Raising a lower bound for paired electrons, a few operators at a time: 6 electrons in 6 orbitals of the molecule C=CC=NC with its C2–C3–N–C5 dihedral at 135°

The molecule C₄H₇N (SMILES C=CC=NC, with its heavy atoms numbered from the left), turned about its C3–N bond so that the dihedral C2–C3–N–C5 is 135° (from 180°). Bond lengths in Å: C1–C2 1.33; C3–N 1.26; C2–H8 1.08. We keep 6 electrons in 6 localized RHF/6-31G orbitals, and freeze the other 32. Filled in the mean field: 1 = σ(C2–H8), 2 = π(C3–N), 3 = π(C1–C2). Empty: 4 = π*(C1–C2), 5 = π*(C3–N), 6 = σ*(C2–H8).

We keep only the states in which every orbital is empty or holds a pair (seniority zero), so that each orbital is a pseudospin. Let b_p remove the pair from orbital p, and n_p = b_p†b_p. Operators on different orbitals commute, b_p b_p = 0 and b_p b_p† = 1 − n_p. Then H = Σ ε_p n_p + Σ_(p<q) [V_pq n_p n_q + K_pq (b_p†b_q + b_q†b_p)], where ε is the energy of a pair, V the repulsion of two pairs and K the exchange integral. It is defined by these rounded values, in millihartree, and any others are zero.
ε1 = −4428, ε2 = −3151, ε3 = −3534, ε4 = −2955, ε5 = −2548, ε6 = −2620
V12 = 927, V13 = 1447, V14 = 1542, V15 = 997, V16 = 2269, V23 = 855, V24 = 862, V25 = 1667, V26 = 913, V34 = 1551, V35 = 933, V36 = 1447, V45 = 959, V46 = 1547, V56 = 989
K13 = 18, K14 = 25, K15 = 2, K16 = 160, K23 = 8, K24 = 12, K25 = 150, K34 = 134, K35 = 18, K36 = 12, K45 = 11, K46 = 18, K56 = 1

E₀ is the lowest energy of this H for 3 pairs. Leaving out states can only raise the energy, so a lower bound for this H is not one for the whole active space. ⟨H⟩ is linear in the moments, the expectation values of normal-ordered products. As H is real, we can take the state to be real, so that a product and its adjoint have the same moment. Minimizing ⟨H⟩ over all values of the moments that meet a chosen set of necessary conditions is a semidefinite program, and gives a lower bound (the moment or sum-of-squares hierarchy, or bootstrap).

The conditions that we impose are:
- Products of occupations have the moments of some probability distribution over determinants with 3 pairs. Any other moment has the box bounds ±0.5.
- The square O†O has ⟨O†O⟩ ≥ 0 for every real combination O of the operators in a chosen basis, so that their moment matrix ⟨A†B⟩ is positive semidefinite. The basis can hold products of b, b† and n on up to two orbitals. The matrix has a block for each change in the number of pairs: b (with nb), b† (with nb†), b†b (with 1, n and nn), bb and b†b†. A moment enters the program when it first appears in H or in a condition, so a larger basis can bring new unknowns. So we test a candidate on the known part of its matrix, leaving out the operators whose products with it are new moments.

This H is small enough to diagonalize, so we do that first. To make a trial state, we take the main kets of the exact lowest state, and optimize and round their amplitudes. This trial state, which we don't normalize, gives an upper bound. Its kets list the orbitals that hold a pair.
ψ = 100|1 2 3⟩ − 19|1 2 4⟩ − 19|1 3 5⟩ − 9|2 3 6⟩ + 4|1 4 5⟩ + 2|2 4 6⟩ + 2|3 5 6⟩ − |2 3 4⟩
Its energy is U ≈ −7952.511, and its correlation energy, counted from its first ket, is 69. The orbitals hold 1.98, 1.93, 1.93, 0.07, 0.07 and 0.02 electrons. By the gap we mean U minus the lower bound, and by a gain or loss a rise or fall of the lower bound. We also use E₀ to judge our progress and decide when to stop.

We start with an empty basis. The bound is then −8453.

At each step we look for single operators or small groups that would rule out the current minimizer, and shortlist them, mainly by cheap estimates that use ψ. We try each candidate by solving again, and keep the one that raises the bound most per operator. Those that we show or work through are picked afterwards: the winner, and a sample that favours large gains and violations. Choices are made before rounding, and ties or very near ties are broken arbitrarily. Gains, losses and computed bounds follow from the rounded gaps, so a very small gain or loss shows as zero. Moments, matrix entries, weights and other diagnostics are each rounded from unrounded values, so they can disagree in the last digits, or show as zero when small. Numbers are computed in floating point unless they are called proved. Proved bounds are rounded outwards, and the windows between them come from the printed numbers, as do percentages. By the minimizer we mean the optimal moments, taken near their analytic centre if they aren't unique.

The dual solution is a certificate: it writes ⟨H⟩ as the bound plus nonnegative terms, such as weighted squares. A term's slack is its value in ψ, so the slacks add up to the gap and show where the bound, or ψ, falls short. In a tight certificate, an operator's square can therefore have a large weight only if the operator nearly annihilates ψ. A certificate's split into squares isn't unique, so squares that we quote in different places can come from different splits.

Step 1. The gap is 500. We try 12 candidates, and show 10.
(a) The minimizer has ⟨b1†b6⟩ = −0.5 (−0.09 in ψ; coefficient 320 in ⟨H⟩, counting every term with this moment), ⟨n1⟩ = 1 and ⟨n1n6⟩ = 0. For O = b1† + 0.4 n1b6†,
⟨O†O⟩ = [1 − ⟨n1⟩] + 0.16[⟨n1⟩ − ⟨n1n6⟩] + 0.8⟨b1†b6⟩ = 0.00 + 0.16 − 0.40 = −0.24, against 0.095 in ψ.
Adding b1† and n1b6† would constrain ⟨b1†b6⟩, whose box-bound term has slack 131. They gain 143.
(b) The minimizer has ⟨n6⟩ = 0. For O = b1†b6 + 0.4 n1,
⟨O†O⟩ = [⟨n6⟩ − ⟨n1n6⟩] + 0.16⟨n1⟩ + 0.8⟨b1†b6⟩ = 0.00 + 0.16 − 0.40 = −0.24, against 0.095 in ψ.
Adding n1 and b1†b6 would constrain ⟨b1†b6⟩, whose box-bound term has slack 131. They gain 145.
(c) For O = n6b1† + 0.4 n1b6†,
⟨O†O⟩ = [⟨n6⟩ − ⟨n1n6⟩] + 0.16[⟨n1⟩ − ⟨n1n6⟩] + 0.8⟨b1†b6⟩ = 0.00 + 0.16 − 0.40 = −0.24, against 0.095 in ψ.
Adding n1b6† and n6b1† would constrain ⟨b1†b6⟩, whose box-bound term has slack 131. They gain 145.
Gains from other candidates: b6†b1 and n6 → 145; b1, b4 and b6 → 187; b1 and b6 → 145; b3, b4 and b6 → 138; b4, b5 and b6 → 30; b1†, b3† and b4† → 151; b1† and b6† → 143.
We keep n1 and b1†b6. To see why b1†b6 and n1 go together, note that b1†b6|2 3 6⟩ = n1|1 2 3⟩. These kets have amplitudes −9 and 100 in ψ, so they cancel in b1†b6 + 0.09 n1. Its square averages to 0.000028 in ψ, against 0.0082 for b1†b6 alone. The new certificate has n1 in the square of b1†b6 + 0.09 n1, with weight 1808, and its cross terms with n1 supply all of the coefficient 320 of ⟨b1†b6⟩ in ⟨H⟩.

Step 2. The gap is 355. We try 12 candidates, and show 9.
Terms with most slack, taking at most one from each block: 300(0.5 + ⟨b2†b5⟩) has 95; 268(0.5 + ⟨b3†b4⟩) has 85.
(a) The minimizer has ⟨b2†b5⟩ = −0.5 (−0.18 in ψ; coefficient 300 in ⟨H⟩), ⟨n2⟩ = 1, ⟨n5⟩ = 0 and ⟨n2n5⟩ = 0. For O = b2†b5 + 0.4 n2,
⟨O†O⟩ = [⟨n5⟩ − ⟨n2n5⟩] + 0.16⟨n2⟩ + 0.8⟨b2†b5⟩ = 0.00 + 0.16 − 0.40 = −0.24, against 0.042 in ψ.
Adding n2 and b2†b5 would bring in the new moments ⟨n1b2†b5⟩, ⟨n2b1†b6⟩ and ⟨b1†b5†b2b6⟩, and constrain ⟨b2†b5⟩, whose box-bound term has slack 95. They gain 121, though neither helps alone.
(b) The minimizer has ⟨b1†b3⟩ = −0.5 (0.00 in ψ; coefficient 36 in ⟨H⟩), ⟨n1⟩ = 0.99, ⟨n3⟩ = 1 and ⟨n1n3⟩ = 0.99. For O = b1†b3 + 0.4 n1,
⟨O†O⟩ = [⟨n3⟩ − ⟨n1n3⟩] + 0.16⟨n1⟩ + 0.8⟨b1†b3⟩ = 0.01 + 0.16 − 0.40 = −0.23, against 0.17 in ψ.
Adding b1†b3 would bring in the new moment ⟨n1b3†b6⟩, and constrain ⟨b1†b3⟩ and ⟨b3†b6⟩, whose box-bound terms have slack 18 + 12 = 30. It gains 15.
(c) The minimizer has ⟨b4†b6⟩ = −0.5 (0.00 in ψ; coefficient 36 in ⟨H⟩), ⟨b3†b6⟩ = −0.5 (0.00 in ψ; coefficient 24 in ⟨H⟩), ⟨b3†b4⟩ = −0.5 (−0.18 in ψ; coefficient 268 in ⟨H⟩), ⟨n4⟩ = 0 and ⟨n6⟩ = 0.01. For O = b4 + b6 + 0.6 b3,
⟨O†O⟩ = ⟨n4⟩ + ⟨n6⟩ + 0.36⟨n3⟩ + 2⟨b4†b6⟩ + 1.2⟨b3†b4⟩ + 1.2⟨b3†b6⟩ = 0.00 + 0.01 + 0.36 − 1.00 − 0.60 − 0.60 = −1.83, against 0.17 in ψ.
Adding b3, b4 and b6 would constrain ⟨b3†b4⟩, ⟨b4†b6⟩ and ⟨b3†b6⟩, whose box-bound terms have slack 85 + 18 + 12 = 115. They gain 137.
Gains from other candidates: b2 and b5 → 121; b4, b5 and b6 → 30; b1†, b3† and b4† → 148; b2† and b5† → 121; b5† and n5b2† → 121; n2b5† and n5b2† → 121.
We keep n2 and b2†b5. Note that b2†b5|1 3 5⟩ = n2|1 2 3⟩. These kets have amplitudes −19 and 100 in ψ, so they cancel in b2†b5 + 0.19 n2. Its square averages to 0.00004 in ψ, against 0.035 for b2†b5 alone. The new certificate has n2 in the square of b2†b5 + 0.19 n2, with weight 780, and its cross terms with n2 supply all of the coefficient 300 of ⟨b2†b5⟩ in ⟨H⟩.

In tables, O combines the new operators, and perhaps some already in the basis, so that its square has a negative average at the minimizer.

Step 3. The gap is 233.5. We try 13 candidates, and show 7.
The off-diagonal moments that lower the minimizer's energy most, relative to ψ, are ⟨b3†b4⟩ = −0.5 (−0.18 in ψ; coefficient 268 in ⟨H⟩), ⟨b1†b4⟩ = −0.5 (−0.01 in ψ; coefficient 50 in ⟨H⟩), ⟨b1†b3⟩ = −0.5 (0.00 in ψ; coefficient 36 in ⟨H⟩) and ⟨b4†b6⟩ = −0.5 (0.00 in ψ; coefficient 36 in ⟨H⟩).
The minimizer has ⟨b1†b4⟩ = −0.5 (−0.01 in ψ; coefficient 50 in ⟨H⟩), ⟨n1⟩ = 0.99, ⟨n4⟩ = 0 and ⟨n1n4⟩ = 0. For O = b1†b4 + 0.4 n1,
⟨O†O⟩ = [⟨n4⟩ − ⟨n1n4⟩] + 0.16⟨n1⟩ + 0.8⟨b1†b4⟩ = 0.00 + 0.16 − 0.40 = −0.24, against 0.15 in ψ.
Adding b1†b4 would bring in the new moments ⟨n1b4†b6⟩, ⟨n2b1†b4⟩ and ⟨b1†b5†b2b4⟩, and constrain ⟨b1†b4⟩ and ⟨b4†b6⟩, whose box-bound terms have slack 25 + 18 = 43. It gains 24.2.
Other candidates:
add | O | ⟨O†O⟩ | in ψ | gain
b2†b4 | b2†b4 + 0.4 n2 | −0.25 | 0.16 | 11.9
n3, b3†b4 | b3†b4 + 0.4 n3 | −0.24 | 0.042 | 108.6
b3, b4 | b4 + 0.4 b3 | −0.24 | 0.042 | 108.6
b1†, b3†, b4† | b1† + b3† + 0.6 b4† | −1.8 | 0.16 | 147.6
b3†, n3b4† | b3† + 0.4 n3b4† | −0.24 | 0.042 | 108.6
n3b4†, n4b3† | n4b3† + 0.4 n3b4† | −0.24 | 0.042 | 108.6
We keep n3 and b3†b4. Note that b3†b4|1 2 4⟩ = n3|1 2 3⟩. These kets have amplitudes −19 and 100 in ψ, so they cancel in b3†b4 + 0.19 n3. Its square averages to 0.00004 in ψ, against 0.035 for b3†b4 alone. The new certificate has n3 in the square of b3†b4 + 0.19 n3, with weight 706, and its cross terms with n3 supply all of the coefficient 268 of ⟨b3†b4⟩ in ⟨H⟩.

Step 4. The gap is 124.9. We try 16 candidates, and show 10.
(a) The minimizer has ⟨b1†b3⟩ = −0.5 (0.00 in ψ; coefficient 36 in ⟨H⟩), ⟨n1⟩ = 0.99, ⟨n3⟩ = 0.97 and ⟨n1n3⟩ = 0.96. For O = b1†b3 + 0.7 n1 − 0.5 n3,
⟨O†O⟩ = [⟨n3⟩ − ⟨n1n3⟩] + 0.49⟨n1⟩ + 0.25⟨n3⟩ + 1.4⟨b1†b3⟩ − 0.7⟨n1n3⟩ = 0.01 + 0.49 + 0.24 − 0.70 − 0.67 = −0.63, against 0.068 in ψ.
Adding b1†b3 would bring in the new moments ⟨n1b3†b6⟩, ⟨n2b1†b3⟩ and ⟨b1†b5†b2b3⟩, and constrain ⟨b1†b3⟩ and ⟨b3†b6⟩, whose box-bound terms have slack 18 + 12 = 30. It gains 17.4.
(b) The minimizer has ⟨b1†b4⟩ = −0.5 (−0.01 in ψ; coefficient 50 in ⟨H⟩), ⟨n4⟩ = 0.03 and ⟨n1n4⟩ = 0.03. For O = b1†b4 + 0.4 n1,
⟨O†O⟩ = [⟨n4⟩ − ⟨n1n4⟩] + 0.16⟨n1⟩ + 0.8⟨b1†b4⟩ = 0.00 + 0.16 − 0.40 = −0.24, against 0.15 in ψ.
Adding b1†b4 would bring in 5 new moments, and constrain ⟨b1†b4⟩ and ⟨b4†b6⟩, whose box-bound terms have slack 25 + 18 = 43. It gains 20.7.
(c) The minimizer has ⟨b4†b6⟩ = −0.5 (0.00 in ψ; coefficient 36 in ⟨H⟩), ⟨b4†b5⟩ = −0.5 (0.00 in ψ; coefficient 22 in ⟨H⟩), ⟨b5†b6⟩ = −0.5 (0.00 in ψ; coefficient 2 in ⟨H⟩), ⟨n5⟩ = 0.04 and ⟨n6⟩ = 0.01. For O = b4 + b5 + b6,
⟨O†O⟩ = ⟨n4⟩ + ⟨n5⟩ + ⟨n6⟩ + 2⟨b4†b5⟩ + 2⟨b4†b6⟩ + 2⟨b5†b6⟩ = 0.03 + 0.04 + 0.01 − 1.00 − 1.00 − 1.00 = −2.92, against 0.08 in ψ.
Adding b4, b5 and b6 would constrain ⟨b4†b6⟩, ⟨b4†b5⟩ and ⟨b5†b6⟩, whose box-bound terms have slack 18 + 11 + 1 = 30. They gain 28.6.
Gains from other candidates: b1†b5 → 1.7; b2†b4 → 9.0; b3†b1 → 16.9; b3†b5 → 12.7; b1†, b3† and b4† → 39.0; b1†, b3† and n1b4† → 39.0; b1†, b4† and n1b3† → 39.0.
We keep b1†b4. The new certificate has b1†b4 in the square of b1†b4 + 0.11 n1 + 0.08 b1†b6, with weight 232, and its cross terms with b1†b4 supply all of the coefficient 50 of ⟨b1†b4⟩ in ⟨H⟩.

Step 5. The gap is 104.2. We try 21 candidates, and show 6.
Terms with most slack: 36(0.5 + ⟨b1†b3⟩) has 18; 36(0.5 + ⟨b3†b5⟩) has 18.
Off the diagonal, the energy is lowered most by ⟨b1†b3⟩ = −0.5 (0.00 in ψ; coefficient 36 in ⟨H⟩), ⟨b3†b5⟩ = −0.5 (0.00 in ψ; coefficient 36 in ⟨H⟩), ⟨b4†b6⟩ = −0.49 (0.00 in ψ; coefficient 36 in ⟨H⟩) and ⟨b2†b4⟩ = −0.5 (0.00 in ψ; coefficient 24 in ⟨H⟩).
The minimizer has ⟨b1†b3⟩ = −0.5 (0.00 in ψ; coefficient 36 in ⟨H⟩), ⟨n1⟩ = 0.99, ⟨n3⟩ = 0.97, ⟨n4⟩ = 0.03, ⟨n1n4⟩ = 0.02, ⟨n3n4⟩ = 0 and ⟨n4b1†b3⟩ = 0.02. For O = b1†b4† + b3†b4†,
⟨O†O⟩ = [1 − ⟨n1⟩ − ⟨n4⟩ + ⟨n1n4⟩] + [1 − ⟨n3⟩ − ⟨n4⟩ + ⟨n3n4⟩] + 2[⟨b1†b3⟩ − ⟨n4b1†b3⟩] = 0.00 + 0.00 − 1.04 = −1.04, against 0.01 in ψ.
Adding b1†b4† and b3†b4† would constrain ⟨b1†b3⟩, whose box-bound term has slack 18. They gain 18.6.
Other candidates:
add | O | ⟨O†O⟩ | in ψ | gain
b4†b6 | b4†b6 + 0.4 n1 | −0.24 | 0.17 | 18.0
b1†b3 | b1†b3 + 0.4 n1 | −0.24 | 0.17 | 18.0
b1†b5 | b1†b5 + 0.4 n1 | −0.24 | 0.16 | 1.9
b3†b1 | b3†b1 + 0.8 n3 − 0.6 n1 | −0.73 | 0.094 | 17.7
b6†b4 | b6†b4 + 0.4 n1 | −0.22 | 0.19 | 17.4
We keep b4†b6.

Step 6. The gap is 86.2. We try 20 candidates, and show 6.
add | O | ⟨O†O⟩ | in ψ | gain
b1†b3 | b1†b3 + 0.4 n1 | −0.24 | 0.17 | 17.9
b3†b1 | b3†b1 + 0.8 n3 − 0.6 n1 | −0.73 | 0.094 | 20.8
b3†b5 | b3†b5 + 0.4 n3 | −0.25 | 0.16 | 12.8
b3, b4, b5 | b5 + 0.9 b4 + 0.4 b3 | −1.2 | 0.09 | 22.8
b1†, b3†, b5† | b1† + b3† + 0.6 b5† | −1.8 | 0.39 | 30.6
b1†b4†, b3†b4† | b1†b4† + b3†b4† | −1.0 | 0.01 | 18.6
We keep b3†b1.

Step 7. The gap is 65.4. We try 29 candidates, and show 9.
Terms with most slack: 36(0.5 + ⟨b3†b5⟩) has 18; 24(0.5 + ⟨b2†b4⟩) has 12; 24(0.5 + ⟨b3†b6⟩) has 12.
(a) The minimizer has ⟨b2†b3⟩ = −0.5 (0.00 in ψ; coefficient 16 in ⟨H⟩), ⟨b3†b5⟩ = −0.5 (0.00 in ψ; coefficient 36 in ⟨H⟩), ⟨n2⟩ = 0.96, ⟨n3⟩ = 0.96, ⟨n5⟩ = 0.04 and ⟨b2†b5⟩ = −0.19. For O = b3† + 0.9 b2† + 0.4 b5†,
⟨O†O⟩ = [1 − ⟨n3⟩] + 0.81[1 − ⟨n2⟩] + 0.16[1 − ⟨n5⟩] + 1.8⟨b2†b3⟩ + 0.8⟨b3†b5⟩ + 0.72⟨b2†b5⟩ = 0.04 + 0.03 + 0.15 − 0.90 − 0.40 − 0.14 = −1.22, against 0.09 in ψ.
Adding b2†, b3† and b5† would constrain ⟨b3†b5⟩ and ⟨b2†b3⟩, whose box-bound terms have slack 18 + 8 = 26. They gain 19.5.
(b) The minimizer has ⟨n3n5⟩ = 0.04. For O = b3†b5 + 0.4 n3,
⟨O†O⟩ = [⟨n5⟩ − ⟨n3n5⟩] + 0.16⟨n3⟩ + 0.8⟨b3†b5⟩ = 0.00 + 0.15 − 0.40 = −0.25, against 0.16 in ψ.
Adding b3†b5 would bring in 8 new moments, and constrain ⟨b3†b5⟩, ⟨b4†b5⟩ and ⟨b1†b5⟩, whose box-bound terms have slack 18 + 11 + 2 = 31. It gains 12.7.
(c) The minimizer has ⟨n2n3⟩ = 0.93. For O = b3†b2 + 0.8 n3 − 0.5 n2,
⟨O†O⟩ = [⟨n2⟩ − ⟨n2n3⟩] + 0.64⟨n3⟩ + 0.25⟨n2⟩ + 1.6⟨b2†b3⟩ − 0.8⟨n2n3⟩ = 0.03 + 0.61 + 0.24 − 0.80 − 0.74 = −0.66, against 0.15 in ψ.
Adding b3†b2 would bring in 7 new moments, and constrain ⟨b2†b4⟩ and ⟨b2†b3⟩, whose box-bound terms have slack 12 + 8 = 20. It gains 7.4.
Gains from other candidates: b1†b5 → 1.8; b2†b3 → 7.6; b2†b4 → 9.0; b3†b6 → 11.8; b3, b4 and b5 → 22.8; b5 and b6 → 1.0.
We keep b3†b5.

Step 8. The gap is 52.7. We try 30 candidates, and show 8.
(a) The minimizer has ⟨b2†b3⟩ = −0.5 (0.00 in ψ; coefficient 16 in ⟨H⟩), ⟨n2⟩ = 0.96, ⟨n3⟩ = 0.96 and ⟨n2n3⟩ = 0.96. For O = b2†b3 + 0.8 n2 − 0.5 n3,
⟨O†O⟩ = [⟨n3⟩ − ⟨n2n3⟩] + 0.64⟨n2⟩ + 0.25⟨n3⟩ + 1.6⟨b2†b3⟩ − 0.8⟨n2n3⟩ = 0.00 + 0.61 + 0.24 − 0.80 − 0.77 = −0.72, against 0.15 in ψ.
Adding b2†b3 would bring in 4 new moments, and constrain ⟨b2†b3⟩, whose box-bound term has slack 8. It gains 8.0.
(b) The minimizer has ⟨b3†b6⟩ = −0.5 (0.00 in ψ; coefficient 24 in ⟨H⟩), ⟨n6⟩ = 0.01 and ⟨n3n6⟩ = 0.01. For O = b3†b6 + 0.4 n3,
⟨O†O⟩ = [⟨n6⟩ − ⟨n3n6⟩] + 0.16⟨n3⟩ + 0.8⟨b3†b6⟩ = 0.00 + 0.15 − 0.40 = −0.25, against 0.15 in ψ.
Adding b3†b6 would bring in 7 new moments, and constrain ⟨b3†b6⟩ and ⟨b5†b6⟩, whose box-bound terms have slack 12 + 1 = 13. It gains 11.8.
(c) The minimizer has ⟨b2†b4⟩ = −0.5 (0.00 in ψ; coefficient 24 in ⟨H⟩), ⟨n2n4⟩ = 0 and ⟨n2b3†b4⟩ = −0.19. For O = b2† + 0.9 n2b3† + 0.4 n2b4†,
⟨O†O⟩ = [1 − ⟨n2⟩] + 0.81[⟨n2⟩ − ⟨n2n3⟩] + 0.16[⟨n2⟩ − ⟨n2n4⟩] + 1.8⟨b2†b3⟩ + 0.8⟨b2†b4⟩ + 0.72⟨n2b3†b4⟩ = 0.04 + 0.00 + 0.15 − 0.90 − 0.40 − 0.14 = −1.25, against 0.08 in ψ.
Adding b2†, n2b3† and n2b4† would constrain ⟨b2†b4⟩ and ⟨b2†b3⟩, whose box-bound terms have slack 12 + 8 = 20. They gain 19.2.
Gains from other candidates: b1†b5 → 1.9; b3†b2 → 8.0; b5†b2 → 2.1; b5†b4 → 11.4; b3b4 and b3b5 → 11.0.
We keep b3†b6.

Step 9. The gap is 40.9. We try 30 candidates.
Terms with most slack: 24(0.5 + ⟨b2†b4⟩) has 12; 22(0.5 + ⟨n3b4†b5⟩) has 11; 16(0.5 + ⟨b2†b3⟩) has 8.
Off the diagonal, the energy is lowered most by ⟨b2†b4⟩ = −0.5 (0.00 in ψ; coefficient 24 in ⟨H⟩), ⟨b4†b5⟩ = −0.46 (0.00 in ψ; coefficient 22 in ⟨H⟩) and ⟨b2†b3⟩ = −0.5 (0.00 in ψ; coefficient 16 in ⟨H⟩).
As a check, we then solve for each operator not yet in block b†b, with these gains: the constant → 0.8; b1†b2 → 0.0; b1†b3 → 0.5; b1†b5 → 1.8; b2†b1 → 0.0; b2†b3 → 8.0; b2†b4 → 7.3; b2†b6 → 0.0; b3†b2 → 8.0; b4†b1 → 0.7; b4†b2 → 0.0; b4†b3 → 1.9; n4 → 0.2; b4†b5 → 10.9; b5†b1 → 2.1; b5†b2 → 2.0; b5†b3 → 1.8; b5†b4 → 11.6; n5 → 0.0; b5†b6 → 1.0; b6†b1 → 0.2; b6†b2 → 0.0; b6†b3 → 0.0; b6†b4 → 0.0; b6†b5 → 0.9; n6 → 0.1; n1n2 → 0.0; n1n3 → 0.3; n1n4 → 0.2; n1n5 → 0.0; n1n6 → 0.0; n2n3 → 0.0; n2n4 → 0.0; n2n5 → 0.0; n2n6 → 0.0; n3n4 → 1.3; n3n5 → 0.0; n3n6 → 0.2; n4n5 → 0.1; n4n6 → 0.0; n5n6 → 0.0.
The best of these is also the best of our candidates. We keep b5†b4. The new certificate has b5†b4 in the square of b4†b6 − 0.44 b3†b1 + 0.33 b5†b4 + 0.3 b2†b5 + …, with weight 427.

Step 10. The gap is 29.31. We try 32 candidates, and show 8.
Terms with most slack: 24(0.5 + ⟨b2†b4⟩) has 12; 16(0.5 + ⟨b2†b3⟩) has 8; the square of b1†b4 + 0.84 b3†b5 + 0.71 b3†b6 + 0.66 b4†b6 + … with weight 88 has 3.8.
(a) The minimizer has ⟨n3b5†b6⟩ = −0.5 (0.00 in ψ; coefficient 0 in ⟨H⟩), ⟨n3⟩ = 0.96, ⟨n5⟩ = 0.04 and ⟨n5n6⟩ = 0.00. For O = b6†b5 + 0.4 n3,
⟨O†O⟩ = [⟨n5⟩ − ⟨n5n6⟩] + 0.16⟨n3⟩ + 0.8⟨n3b5†b6⟩ = 0.04 + 0.15 − 0.40 = −0.21, against 0.19 in ψ.
Adding b6†b5 would bring in 7 new moments, and constrain ⟨n3b5†b6⟩, whose box-bound term has slack 1.0. It gains 0.94.
(b) The minimizer has ⟨b2†b3⟩ = −0.5 (0.00 in ψ; coefficient 16 in ⟨H⟩), ⟨b2†b4⟩ = −0.5 (0.00 in ψ; coefficient 24 in ⟨H⟩), ⟨n2⟩ = 0.96, ⟨n2n3⟩ = 0.95, ⟨n2n4⟩ = 0.01 and ⟨n2b3†b4⟩ = −0.19. For O = b2† + 0.9 n2b3† + 0.4 n2b4†,
⟨O†O⟩ = [1 − ⟨n2⟩] + 0.81[⟨n2⟩ − ⟨n2n3⟩] + 0.16[⟨n2⟩ − ⟨n2n4⟩] + 1.8⟨b2†b3⟩ + 0.8⟨b2†b4⟩ + 0.72⟨n2b3†b4⟩ = 0.04 + 0.01 + 0.15 − 0.90 − 0.40 − 0.14 = −1.24, against 0.08 in ψ.
Adding b2†, n2b3† and n2b4† would constrain ⟨b2†b4⟩ and ⟨b2†b3⟩, whose box-bound terms have slack 12.0 + 8.0 = 20.0. They gain 17.53.
(c) For O = b2†b3 + 0.8 n2 − 0.5 n3,
⟨O†O⟩ = [⟨n3⟩ − ⟨n2n3⟩] + 0.64⟨n2⟩ + 0.25⟨n3⟩ + 1.6⟨b2†b3⟩ − 0.8⟨n2n3⟩ = 0.01 + 0.61 + 0.24 − 0.80 − 0.76 = −0.70, against 0.15 in ψ.
Adding b2†b3 would bring in 4 new moments, and constrain ⟨b2†b3⟩, whose box-bound term has slack 8.0. It gains 10.76.
Gains from other candidates: b3†b2 → 7.95; b4†b3 → 1.26; b5†b6 and n3n5 → 1.14; b2, b3 and b4 → 13.67; b2†b5† and b3†b5† → 8.52.
We keep b2†b3.

Step 11. The gap is 18.55. We try 32 candidates, and show 9.
Terms with most slack: 24(0.5 + ⟨b2†b4⟩) has 12.0.
Off the diagonal, the energy is lowered most by ⟨b2†b4⟩ = −0.5 (0.00 in ψ; coefficient 24 in ⟨H⟩), ⟨b3†b5⟩ = −0.06 (0.00 in ψ; coefficient 36 in ⟨H⟩) and ⟨b1†b5⟩ = −0.5 (0.00 in ψ; coefficient 4 in ⟨H⟩).
add | O | ⟨O†O⟩ | in ψ | gain
b2†b4 | b2†b4 + 0.4 n2 | −0.24 | 0.16 | 12.10
b5†b1 | n3 − 0.9 n1 + 0.5 b5†b1 | −0.22 | 0.28 | 2.26
b5†b6 | b5†b6 + 0.4 n3 | −0.24 | 0.16 | 0.99
b5†b6, n3n5 | b5†b6 + n3n5 | −1.0 | 0.04 | 1.07
b6†b5 | b6†b5 + 0.4 n3 | −0.21 | 0.19 | 0.91
n2n5 | n2n5 − 0.7 b2†b3 + 0.7 b5†b4 | −0.030 | <0.0001 | 1.23
b2, b4 | b4 + 0.4 b2 | −0.21 | 0.19 | 7.24
b2†, n2b4†, n4b2† | n4b2† + 0.9 b2† + 0.7 n2b4† | −0.83 | 0.49 | 10.28
n2b4†, n4b2† | n4b2† + 0.4 n2b4† | −0.25 | 0.15 | 10.28
We keep b2†b4. The new certificate has b2†b4 in the square of b3†b6 + b2†b4 + 0.3 b4†b6 + 0.05 n2 + …, with weight 235, and its cross terms with b2†b4 supply all of the coefficient 24 of ⟨b2†b4⟩ in ⟨H⟩.

Step 12. The gap is 6.45. We try 30 candidates, and show 10.
(a) The minimizer has ⟨n3b1†b5⟩ = −0.5 (0.00 in ψ; coefficient 0 in ⟨H⟩), ⟨n3⟩ = 0.96, ⟨n5⟩ = 0.04 and ⟨n1n5⟩ = 0.04. For O = b1†b5 + 0.4 n3,
⟨O†O⟩ = [⟨n5⟩ − ⟨n1n5⟩] + 0.16⟨n3⟩ + 0.8⟨n3b1†b5⟩ = 0.00 + 0.15 − 0.40 = −0.25, against 0.15 in ψ.
Adding b1†b5 would bring in 9 new moments, and constrain ⟨n3b1†b5⟩, whose box-bound term has slack 2.0. It gains 1.73.
(b) The minimizer has ⟨n1⟩ = 0.99 and ⟨n1n3⟩ = 0.95. For O = n3 − 0.9 n1 + 0.5 b5†b1,
⟨O†O⟩ = ⟨n3⟩ + 0.81⟨n1⟩ + 0.25[⟨n1⟩ − ⟨n1n5⟩] − 1.8⟨n1n3⟩ + ⟨n3b1†b5⟩ = 0.96 + 0.80 + 0.24 − 1.71 − 0.50 = −0.21, against 0.28 in ψ.
Adding b5†b1 would bring in 5 new moments, and constrain ⟨n3b1†b5⟩, whose box-bound term has slack 2.0. It gains 2.21.
(c) The minimizer has ⟨n3b5†b6⟩ = −0.5 (0.00 in ψ; coefficient 0 in ⟨H⟩), ⟨n3n5⟩ = 0.03 and ⟨n3n6⟩ = 0.01. For O = b3b5 + b3b6,
⟨O†O⟩ = ⟨n3n5⟩ + ⟨n3n6⟩ + 2⟨n3b5†b6⟩ = 0.03 + 0.01 − 1.00 = −0.96, against 0.04 in ψ.
Adding b3b5 and b3b6 would constrain ⟨n3b5†b6⟩, whose box-bound term has slack 1.0. They gain 0.96.
Gains from other candidates: b2†b1 → 0.09; b5†b6 → 0.99; b5†b6 and n3n5 → 1.24; b6†b5 → 0.88; b1, b6 and n3b5 → 2.29; b6 and n3b5 → 0.96; n3b5 and n3b6 → 0.96.
We keep b5†b1. The new certificate has b5†b1 in the square of b4†b6 − 0.46 b3†b1 + 0.3 b1†b4 − 0.03 b5†b1 + …, with weight 556.

If a square averages to −v at the minimizer, forcing it up to zero should raise the bound by about kv²/2, where k is its stiffness. A new operator often gains more than that, since it allows other squares too. One extra solve gives the stiffness of every square: 1/k = gᵀ(∇²Φ)⁻¹g, where g is the gradient of that average with respect to the independent moments, and Φ = −μ Σ log det is the interior-point solver's barrier, summed over the blocks and scalar inequalities, at the central path's point with μ = gap/200. These estimates can be a poor guide, so we leave them out at steps where box bounds account for much of the gap, and out of a step's table, or its set of worked examples, if that has an estimate far above the gap.

Step 13. The gap is 4.24. We try 30 candidates, and show 9.
Terms with most slack: the square of b1†b4 + 0.91 b3†b6 + 0.7 b4†b6 + 0.6 b2†b4 + … with weight 222 has 1.6; 2.0(0.5 + ⟨n3b5†b6⟩) has 1.0.
Off the diagonal, the energy is lowered most by ⟨b3†b5⟩ = −0.04 (0.00 in ψ; coefficient 36 in ⟨H⟩), ⟨b1†b4⟩ = −0.034 (−0.009 in ψ; coefficient 50 in ⟨H⟩) and ⟨b3†b4⟩ = −0.188 (−0.184 in ψ; coefficient 268 in ⟨H⟩).
add | lowest eigenvector of the enlarged matrix | eigenvalue −v | eigenvector's square in ψ | k | kv²/2 | gain
b1†b5 | 0.8 b1†b5 − 0.5 n2 + 0.3 n1 + 0.3 n3 + … | −0.068 | 0.017 | 40 | 0.09 | 0.11
b5†b6 | 0.8 b5†b6 + 0.4 n3 + 0.2 b3†b4 + 0.2 b2†b5 + … | −0.24 | 0.11 | 190 | 5.5 | 0.98
b6†b5 | 0.9 b6†b5 + 0.4 n3 + 0.2 b1†b6 + 0.04 b5†b1 + … | −0.19 | 0.18 | 180 | 3.2 | 0.89
b6†b5, n3n6 | 0.7 b6†b5 + 0.6 n3n6 + 0.2 n3 + 0.04 b1†b6 + … | −0.56 | 0.078 | 60 | 9.4 | 1.01
n3n5 | 0.6 n3n5 − 0.5 n1 + 0.4 b5†b4 + 0.3 n2 + … | −0.013 | 0.017 | 820 | 0.07 | 0.19
b5, n3b6 | 0.7 n3b6 + 0.7 b5 | −0.48 | 0.021 | 98 | 11 | 0.97
n3b5, n3b6 | 0.7 n3b6 + 0.7 n3b5 | −0.48 | 0.020 | 98 | 11 | 0.97
n5b6†, n6b5† | 0.7 n6b5† + 0.7 n5b6† | −0.48 | 0.021 | 98 | 11 | 0.97
b3b5, b3b6 | 0.7 b3b6 + 0.7 b3b5 | −0.48 | 0.020 | 98 | 11 | 0.97
We keep b5†b6. The new certificate has b5†b6 in the square of b3†b5 + 0.83 b3†b4 − 0.59 b2†b4 + 0.35 b5†b6 + …, with weight 11.

With 16 operators added, the bound is −7955.77 and the gap is 3.26. We stop here to keep the program small.

Gains from completing one block: b†b → 2.89; b → 2.89; b† → 2.89; bb → 2.57; b†b† → 2.89.
Putting every allowed operator into the basis would leave a gap of 0.367.

To see which of the first 12 choices still matter, we take each out of the final basis in turn:
operators | gain when added | loss if removed now
n1, b1†b6 | 145 | 150.6
n2, b2†b5 | 121 | 143.8
n3, b3†b4 | 108.6 | 142.0
b1†b4 | 20.7 | 24.79
b4†b6 | 18.0 | 23.37
b3†b1 | 20.8 | 24.27
b3†b5 | 12.7 | 20.14
b3†b6 | 11.8 | 13.27
b5†b4 | 11.6 | 18.69
b2†b3 | 10.76 | 12.13
b2†b4 | 12.10 | 12.03
b5†b1 | 2.21 | 2.20

A cheaper search takes the candidate with the highest score per operator at each step, without trying the others. Let −v be the lowest eigenvalue that the candidate's block would have at the minimizer, and s the average in ψ of that eigenvector's square. From the same start, each score picks up to 13 operators, and stops sooner if it finds no candidate that fits. These are its picks, and the gap after each:
By the violation v: b4, b5 and b6 → 470; b1 → 298.6; b3 → 154.7; b2 → 17.01; b1† and b3† → 4.95; b2† → 1.808; b4† → 1.172; b5† → 1.072; b6† → 0.635; n4b2† → 0.629.
By the relative violation v/(v + s): n5b6† and n6b5† → 499; n4b6† and n6b4† → 481; n1b3† and n3b1† → 463; n2b3† and n3b2† → 455; n4b5† and n5b4† → 444; b3† and b4† → 336; b1† → 311.
By their product v²/(v + s): b4, b5 and b6 → 470; b1 and b3 → 154.7; b2 → 17.01; n1b3† and n3b1† → 4.95; n1b2† and n2b1† → 4.27; b1†b2† and b1†b3† → 1.808; n1b4 → 1.772.
The search above left 18.55 after 13 operators.

The sum-of-squares certificate for the conditions that we chose, rounded to rational numbers and verified in exact arithmetic, proves E₀ ≥ −7955.77. These are some of its main squares:
weight | operator | slack
930 | b1†b6 + 0.42 b3†b4 + 0.09 n3 + 0.08 n1 + … | 0.07
858 | b4†b6 − 0.45 b3†b1 + 0.24 b1†b4 − 0.24 b2†b3 + … | 0.72
622 | b2†b5 + 0.25 b3†b4 + 0.24 n2 + 0.04 b5†b4 + … | 0.14
594 | b3†b6 + 0.34 b2†b4 + 0.14 b3†b1 + 0.07 b2†b3 + … | 0.56
426 | b1†b4 + 0.21 b3†b5 − 0.11 b5†b4 + 0.11 b2†b3 + … | 0.64
187 | b2†b4 + 0.28 b2†b3 − 0.07 b5†b4 + 0.06 n2 + … | 0.20
Note that b1†b6|2 3 6⟩ = n3|1 2 3⟩. These kets have amplitudes −9 and 100 in ψ, so they cancel in b1†b6 + 0.09 n3. Its square averages to 0.00044 in ψ, against 0.0082 for b1†b6 alone.

With the trial state, we have proved −7955.77 ≤ E₀ ≤ −7952.51, a window of 3.26, or 4.7% of ψ's correlation energy. Our earlier diagonalization gave E₀ ≈ −7952.88, so the lower bound is off by 2.89 and the upper by 0.37.